Heat-bath dynamics of a binary source with two bits of memory

A doubly infinite stationary sequence of bits continues with a 1 after 00, 01, 10 and 11 with probabilities 3/4, 1/4, 2/3 and 1/2. At rate 1 each site is redrawn given all the others. Bound the generator's gap Δ in equilibrium.

All bounds are rounded outwards (lower ones down, upper ones up), and net rates are rounded down. The percentage width comes from the printed bounds, as does the percentage after “at least”, which is rounded down.

Minus the generator is H = Σhᵢ, with projectors hᵢ = 1 − (conditional average over site i). In each context, with a dot for that site, the odds of 0:1 are
1:12 in 00·00
1:8 in 00·01 10·00
3:2 in 00·10 01·00
1:2 in 00·11 11·00
9:4 in 01·01 10·10
6:1 in 01·10
2:1 in 01·11 11·10
3:16 in 10·01
3:4 in 10·11 11·01
2:3 in 11·11

Path coupling gives Δ ≥ κ if a one-site difference between two copies always heals faster, by κ, than it spreads. It spreads to a neighbour at the difference of that neighbour's two flip rates. The worst contexts, one for each net rate:
context | healing rate | spreading rates at offsets −2,−1,1,2 | net
0100·0001 | 1 | 6/65, 68/117, 34/65, 8/171 | −0.244
1000·0011 | 1 | 8/171, 34/65, 68/117, 2/21 | −0.247
0100·0010 | 1 | 6/65, 68/117, 68/117, 6/65 | −203/585
0100·0011 | 1 | 6/65, 68/117, 68/117, 2/21 | −0.350
1100·0011 | 1 | 2/21, 68/117, 68/117, 2/21 | −289/819
So it fails.

H² is H plus anticommutators, and only nearby ones can be negative. They obey {hᵢ,hⱼ} ≥ −c(hᵢ + hⱼ), with c the largest canonical correlation below 1 between the two sites, given the rest. The leading cases at each distance, one for each nonzero value:
context | joint weights | c²
00··00 | [[1,12], [12,8]] | 136²/(13·20·13·20) = 1156/4225
00··01 | [[3,24], [36,16]] | 816²/(27·52·39·40) = 2312/7605
00··10 | [[3,2], [24,4]] | 36²/(5·28·27·6) = 2/35
00··11 | [[1,2], [8,4]] | 12²/(3·12·9·6) = 2/27
01··01 | [[9,48], [6,8]] | 216²/(57·14·15·56) = 324/4655
10··01 | [[9,72], [72,32]] | 4896²/(81·104·81·104) = 4624/13689
10··11 | [[3,6], [16,8]] | 72²/(9·24·19·14) = 12/133
00·1·00 | [[3,2], [2,4]] | 8²/(5·6·5·6) = 16/225
00·1·01 | [[9,4], [6,8]] | 48²/(13·14·15·12) = 32/455
00·1·10 | [[6,1], [4,2]] | 8²/(7·6·10·3) = 16/315
01·1·01 | [[18,8], [3,4]] | 48²/(26·7·21·12) = 32/637
01·1·10 | [[12,2], [2,1]] | 8²/(14·3·14·3) = 16/441
10·1·01 | [[27,12], [12,16]] | 288²/(39·28·39·28) = 0.0696
11·0·11 | [[3,6], [6,8]] | 12²/(9·14·9·14) = 4/441
So c ≤ 68/117 and 4/15 at distances 1 and 2: H² ≥ (1 − 2Σc)H has coefficient −0.696 and fails.

The transfer matrix on 00, 01, 10, 11 is [[3,9,0,0], [0,0,9,3], [4,8,0,0], [0,0,6,6]]/12. From (x − 1)(48x³ + 12x² − 6x − 1) = 0 its top eigenvalue is 1, with left vector (8, 18, 18, 9) and right (1, 1, 1, 1). So P(000) = 2/53, P(001) = 6/53, P(010) = 27/106, P(011) = 9/106, P(100) = 6/53, P(101) = 12/53, P(110) = 9/106, P(111) = 9/106.

Upper bounds. A test function Σₓe^(ikx)uₓ gives Δ ≤ f/S, its Dirichlet form over its variance, per site. Below, [w] is 1 where the string w occurs and 0 elsewhere. For u = [0] at k = π, f sums probability × rate × |change|² over one direction of each move that contributes: 00(1→0)00 3/106 × 1/13 × 1; 00(1→0)01 3/53 × 1/9 × 1; 00(1→0)10 3/212 × 3/5 × 1; 00(1→0)11 3/212 × 1/3 × 1; 10(1→0)00 3/53 × 1/9 × 1; 10(1→0)01 6/53 × 3/19 × 1; 10(1→0)10 3/106 × 9/13 × 1; 10(1→0)11 3/106 × 3/7 × 1; 01(1→0)00 3/212 × 3/5 × 1; 01(1→0)01 3/106 × 9/13 × 1; 01(1→0)10 9/424 × 6/7 × 1; 01(1→0)11 9/424 × 2/3 × 1; 11(1→0)00 3/212 × 1/3 × 1; 11(1→0)01 3/106 × 3/7 × 1; 11(1→0)10 9/424 × 2/3 × 1; 11(1→0)11 9/424 × 2/5 × 1. S is the Fourier sum of the covariances at all distances, and both come from unrounded values. The best few distinct bounds from each length of string, with k the best multiple of π/2 or π/3 for each u:
u | mean | covariance at distance 0, 1, … | k | S | f | Δ ≤
[0] | 26/53 | 702/2809, −252/2809, 291/5618 | π | 990/1643 | 0.1775 | 0.295
[00] | 8/53 | 360/2809, 42/2809, −75/5618 | 2π/3 | 0.1428 | 0.1225 | 0.858
[01] | 18/53 | 630/2809, −324/2809, 153/2809 | π | 1062/1643 | 0.267 | 0.414
[010] | 27/106 | 0.190, −729/11236, 351/5618 | π | 3375/6572 | 0.190 | 0.370
[101] | 12/53 | 492/2809, −144/2809, 174/2809 | π | 852/1643 | 0.2025 | 0.391
[0101] | 9/53 | 396/2809, −81/2809, 315/5618, −81/2809 | π | 684/1643 | 0.209 | 0.503
Optimizing u on 3, 4, 5, 7, 9 sites (4, 8, 16, 64, 256 parameters, 0.6 s) gives Δ ≤ 0.291499, 0.291484, 0.291473, 0.291472, 0.291472 at k = π.

Lower bounds. Let εₘ be the least nonzero level of m consecutive terms with the worst fixed boundary. Terms more than 2 apart commute, so their products are ≥ 0, and ‖h‖ ≤ 1. Squaring the block and adding its translates, as Knabe did, then gives Δ ≥ (mεₘ − 2²)/(m − 2), which no length below makes positive. A semidefinite program also finds a γ for which H² − γH splits into positive m-term pieces and positive distant products, so Δ ≥ γ.
m | largest matrix | εₘ ≥ | that boundary | unknowns in the program | γ | seconds
3 | 8 | 0.3916 | 10…01 | 96 | 0.29108 | 0.09
4 | 16 | 0.3544 | 10…01 | 448 | 0.29135 | 0.2
5 | 32 | 0.3414 | 10…01 | 1920 | 0.291449 | 2
6 | 64 | 0.3293 | 10…01 | – | not run | 0.05
7 | 128 | 0.3224 | 10…01 | – | not run | 0.1
8 | 256 | 0.3168 | 10…01 | – | not run | 0.5

So 0.291449 ≤ Δ ≤ 0.291472, a width of 0.0079% of the upper bound. The level ε₈ exceeds Δ by at least 8.6%.